First hole band in a continuum model of alternately twisted trilayer MoTe₂ at 3.7°, with a 5 meV bias

Take a moiré period of 5.5 nm and a mass of 0.6 mₑ, rounded so that a wave p = (h, j), in reciprocal vectors 60° apart, costs 110|p|² = 110(h² + hj + j²) meV. Summing over g = (1, 0), (−1, 1), (0, −1), and with illustrative couplings, one valley's holes see −30 Σ cos(g·r + 90°) + 2.5 in layer 1, −60 Σ cos(g·r − 90°) in layer 2 and −30 Σ cos(g·r + 90°) − 2.5 in layer 3. Tunnelling out of layer 2 multiplies by −9 Σ exp(iq·r), over q = (−1/3, −1/3), (2/3, −1/3), (−1/3, 2/3). Bloch vector k has p = k + G + K in layers 1 and 3 and k + G − K in layer 2, with K = (1/3, 1/3). G is any reciprocal vector. With bands E₁(k) ≤ E₂(k) ≤ …, bound the first one's width W and the gap Δ = min E₂ − max E₁, and test whether the band is topological.

Bounds not marked as approximate are rounded outwards (lower ones down, upper ones up), scaled squared distances up and margins down. Percentages and bounds on W and Δ come from the printed numbers.

The potential is at least −155.9 and the tunnelling at most 38.2 in norm, so H ≥ 110|p|² − 194.1. Using that on the waves beyond a cutoff, in the Schur complement, gives a lower matrix to set against Ritz's. At Γ and ±K, combine each wave with its turns by 120°, which takes (1, 0) to (−1, 1), and by 240°, weighted by 1, ωᵐ and ω²ᵐ, with ω = exp(2πi/3). H conserves this rotation index m, and the waves with |p|² ≤ 1/3 give these small matrices:

k | m | layer: diagonal entry | size of coupling | lowest level ≤ | with more waves
Γ | 0 | 1: 110/3 + 2.5 − 30 cos 90° = 235/6; 2: 110/3 − 60 cos 90° = 110/3; 3: 110/3 − 2.5 − 30 cos 90° = 205/6 | 18, 18 | 11.09 | [5.93, 5.94]
Γ | 1 | 1: 110/3 + 2.5 − 30 cos 210° ≈ 65.15; 2: 110/3 − 60 cos 210° ≈ 88.63; 3: 110/3 − 2.5 − 30 cos 210° ≈ 60.15 | 9, 9 | 56.57 | [33.03, 33.04]
Γ | 2 | 1: 110/3 + 2.5 − 30 cos 330° ≈ 13.19; 2: 110/3 − 60 cos 330° ≈ −15.29; 3: 110/3 − 2.5 − 30 cos 330° ≈ 8.19 | 9, 9 | −20.51 | [−41.04, −41.03]
K | 0 | 1: 110/3 + 2.5 − 30 cos 90° = 235/6; 2: 0; 3: 110/3 − 2.5 − 30 cos 90° = 205/6 | 9√3, 9√3 | −10.36 | [−47.96, −47.95]
K | 1 | 1: 110/3 + 2.5 − 30 cos 330° ≈ 13.19; 3: 110/3 − 2.5 − 30 cos 330° ≈ 8.19 | 0 | 8.19 | [0.08, 0.09]
K | 2 | 1: 110/3 + 2.5 − 30 cos 210° ≈ 65.15; 3: 110/3 − 2.5 − 30 cos 210° ≈ 60.15 | 0 | 60.15 | [41.86, 41.87]
−K | 0 | 1: 2.5; 2: 110/3 − 60 cos 90° = 110/3; 3: −2.5 | 9√3, 9√3 | −10.81 | [−20.60, −20.59]
−K | 1 | 2: 110/3 − 60 cos 330° ≈ −15.29 | – | −15.29 | [−40.58, −40.57]
−K | 2 | 2: 110/3 − 60 cos 210° ≈ 88.63 | – | 88.63 | [43.96, 43.97]

In the whole zone |k| ≤ 1/√3, and one lower matrix serves for all levels below 2 if the omitted waves lie higher:

waves | omitted waves at least | upper − lower for E₁ and E₂ at the corners
36 | 110(√(13/3) − 1/√3)² − 194.1 ≈ 55 | up to about 20
63 | 110(√(19/3) − 1/√3)² − 194.1 ≈ 220 | up to about 0.56
108 | 110(√(31/3) − 1/√3)² − 194.1 ≈ 571 | up to about 0.0075
162 | 110(√(49/3) − 1/√3)² − 194.1 ≈ 1126 | up to about 2.8×10⁻⁵

The rotations and a mirror with complex conjugation leave 1/6 of the zone, a triangle with corners Γ = (0, 0), K′ = (2/3, −1/3) and K = (1/3, 1/3) (K′ is equivalent to −K). Cut it into cells, and let μ ≤ E₁ be the lower matrix's least eigenvalue. For any point c, μ − 110|k − c|² is concave in k, so its least value at the corners bounds the whole cell. With rounded entries, four triangles give E₁ ≥ −52.15:

corners | μ there | c | 110 × squared distance to c | least difference
Γ, (1/3, −1/6), (1/6, 1/6) | −41.04, −41.84, −44.50 | (0.18, 0.05) | 4.83, 4.10, 1.35 | −45.94
(1/6, 1/6), (1/3, −1/6), K | −44.50, −41.84, −47.96 | (0.33, 0.14) | 2.54, 10.24, 4.19 | −52.15
(1/3, −1/6), (1/2, 0), K | −41.84, −44.45, −47.96 | (0.33, 0.14) | 10.24, 2.72, 4.19 | −52.15
(1/3, −1/6), K′, (1/2, 0) | −41.84, −40.58, −44.45 | (0.48, −0.1) | 3.94, 5.04, 1.37 | −45.82

From above, freeze each cell's lowest state at its centre. Its energy is convex in k, so the corners prove E₁ ≤ −33.51:

corners | frozen state's energy there
Γ, (1/3, −1/6), (1/6, 1/6) | −37.27, −38.82, −40.58
(1/6, 1/6), (1/3, −1/6), K | −43.79, −33.56, −42.82
(1/3, −1/6), (1/2, 0), K | −33.51, −43.74, −42.88
(1/3, −1/6), K′, (1/2, 0) | −38.73, −36.72, −40.54

E₂ is bounded from below like E₁, after adding to the lower matrix a large multiple of the projector on the centre's lowest state, which has rank one. Conversely, E₁ ≤ −47.9517 at K, E₁ ≥ −40.5750 at K′ and E₂ ≤ −20.5934 at K′, so Δ ≤ 19.9816 and W ≥ 7.3767. The slack is the distance to that, as a share of it. Now bisect the worst cell repeatedly, each half keeping its parent's bound if that is better. Here the corner values and distances aren't rounded.

triangles, at most | min E₁ ≥ | max E₁ ≤ | min E₂ ≥ | W ≤ | slack | time
4 | −52.11 | −33.51 | −21.03 | 18.60 | 152% | 0.5 s
16 | −47.99 | −39.51 | −20.60 | 8.48 | 15% | 2.4 s
64 | −47.9518 | −40.5738 | −20.5936 | 7.3780 | 0.018% | 6.5 s

So 7.3767 ≤ W ≤ 7.3780 and 19.9802 ≤ Δ ≤ 19.9816 meV. The band is isolated, with Δ/W ≥ 2.7, and has m = 2, 0 and 1 at Γ, K and −K. Up to sign, their sum is the Chern number modulo 3, so that is a multiple of 3, perhaps zero.

As the bias (half of which is added to layer 1, and half taken from the last layer) varies from its 5 meV, these are the lowest state's m and the least margin by which it lies below the next:

bias | Γ | K | −K
0 | 2, by 44 | 0, by 49 | 1, by 20
5 | 2, by 41 | 0, by 48 | 1, by 19
15 | 2, by 37 | 0, by 43 | 1, by 16
40 | 2, by 25 | 0, by 30 | 1, by 5.3
80 | 2, by 9.0 | 0, by 11 | 0, by 13

So bands 1 and 2 touch at −K between 40 and 80.